The vertical singlet–triplet gap of phenoxazine, by partitioning

Phenoxazine, C₁₂H₉NO, has the SMILES c1ccc2c(c1)Nc1ccccc1O2, whose order numbers its heavy atoms. It is held planar, with these (y, z) in Å and their images under y → −y: C1 (−3.64, −0.56), C2 (−3.61, 0.83), C3 (−2.37, 1.49), C4 (−1.19, 0.76), C5 (−1.21, −0.64), C6 (−2.45, −1.30), N7 (0, −1.33), O14 (0, 1.47). Hydrogens lie on the outer bisectors, with C–H = 1.09 Å and N–H = 1.01 Å. Ĥ is the Coulomb Hamiltonian of 8 of its 16 valence π electrons (88 electrons in all are frozen) in 8 orbitals: π₅² π₆² π₇² π₈² of Hartree–Fock (RHF) in 6-31G, and the lowest 4 of the 6 virtual π combinations closest to the STO-3G space. Its rounded integrals define a finite-basis problem, not the continuum one. Energies are in mEh, with totals counted from E(RHF) = −588.742 Eh. The Fock levels are π₅ −350, π₆ −347 (16% each on C11 and C2), π₇ −318 (16% each on C12 and C3), π₈ −259 (23% on N7), π₉ 205 (17% each on C5 and C8), π₁₀ 218 (16% each on C12 and C3), π₁₁ 233 and π₁₂ 264 (15% each on C11 and C2). Percentages are uncertified weights of orbitals on atoms and, below, of vectors in excitations i → a of the RHF determinant (only the largest are listed). The active orbitals are then relaxed to minimize the mean energy of the two states below (CASSCF), and keep their names.

Bound G = E(triplet) − E(singlet) between the lowest states of each spin in these orbitals (labels in C₂v), from growing sets of perturbatively selected configurations. Bounds are rounded outwards. Widths are taken from the printed bounds; other table entries, intermediate steps and diagnostics use unrounded values.

As an exception, the bounds on G come from the printed bounds on the two energies. The Ritz bound U is rounded up.

Each set starts from the heaviest configuration in its spin's lowest state, as found by an untimed diagonalization. The kept configurations give a Ritz bound U, with residual r. Replacing Ĥ's block among the others by anything smaller gives a lower bound, as a small Schur complement. Two choices are a flat floor q, and a scaled diagonal U + κ(D − U), with D each configuration's mean energy. The best q and κ are found from that whole block, and proved by Cholesky factorizations. For small r, the scaled bound is usually about U − e₂/κ, where e₂ = Σr²/(D − U) is the second-order correction.

The singlet (900 ¹A₁ states) starts from RHF's occupations. Its largest second-order terms are 5.08 (π₅ π₇ → π₁₀ π₁₁), 4.54 (π₅ π₆ → π₉ π₁₀) and 4.20 (π₆ π₈ → π₉ π₁₂). With a residual norm of 215.90 and q = 181, the flat bound is 90.81 − √(90.19² + 215.90²) ≈ −143.2.
kept | ms | U | ‖r‖ | q | flat bound | e₂ | κ | scaled bound | state that limits κ
1 | 310 | 0.7 | 216 | 181 | −143.2 | 70.8 | 0.39 | −122.1 | 9.0% π₇ π₈ → π₉ π₁₀
5 | 290 | −7.9 | 205 | 181 | −144.2 | 63.3 | 0.42 | −119.9 | 10% π₇ π₈ → π₉ π₁₀
21 | 250 | −36.6 | 156 | 184 | −122.7 | 32.8 | 0.50 | −96.1 | 32% π₈ → π₁₁
78 | 230 | −66.0 | 78.0 | 189 | −105.9 | 4.88 | 0.53 | −76.9 | 28% π₈ → π₁₁
175 | 290 | −69.4 | 49.5 | 190 | −221.5 | 1.87 | 0.54 | −73.5 | 28% π₈ → π₁₁
406 | 530 | −71.32 | 18.1 | 332 | −72.27 | 0.218 | 0.64 | −71.69 | 5.8% π₇² π₈ → π₉² π₁₁
With 175 kept, the scaled bound is 1.9 under the uncertified −71.557, and the flat one 150. Plain U − e₂ is no bound: with 1 kept it gives −70.1, above that −71.557.

The triplet (1184 ³B₂ states) starts from π₈ → π₉. Left outside is a state that is 51% π₇ → π₁₀, too low for a useful κ. With a residual norm of 191.33 and q = 128, the flat bound is 153.52 − √(25.52² + 191.33²) ≈ −39.6.
kept | ms | U | ‖r‖ | q | flat bound | e₂ | κ | scaled bound | state that limits κ
1 | 260 | 179.1 | 191 | 128 | −39.6 | – | – | – | 51% π₇ → π₁₀
13 | 250 | 145.8 | 180 | 139 | −65.6 | – | – | – | 73% π₈ → π₁₀
28 | 470 | 127.7 | 164 | 167 | −33.6 | 37.3 | 0.23 | 20.4 | 66% π₈ → π₁₀
81 | 550 | 108.7 | 124 | 277 | 22.2 | 19.6 | 0.33 | 50.0 | 11% π₇ π₈ → π₉ π₁₁
228 | 650 | 91.3 | 66.6 | 333 | 68.1 | 4.17 | 0.44 | 80.3 | 17% π₇² → π₁₀ π₁₁
535 | 1000 | 86.9 | 25.7 | 344 | 83.4 | 0.541 | 0.48 | 85.5 | 19% π₇² → π₁₀ π₁₁
With 228 kept, the scaled bound is 5.9 under the uncertified 86.203, and the flat one 18. Plain U − e₂ is no bound: with 28 kept it gives 90.4, above that 86.203. Ignoring the signs outside the kept 228, as Gershgorin's discs do, would cut κ from 0.44 to −0.78.

Factorizations show that no other symmetry of either spin in this space falls below its bound. Row by row, with the better lower bound, G lies in [−40.3, 301.2], [−57.7, 265.7], [57.0, 223.8], [116.0, 185.6], [149.7, 164.8] and [156.82, 158.59]. The last is [4.267, 4.316] eV, with a width of 1.1% of the uncertified |G| = 157.8 mEh. In this space the singlet is lower, as row 3 is the first to show.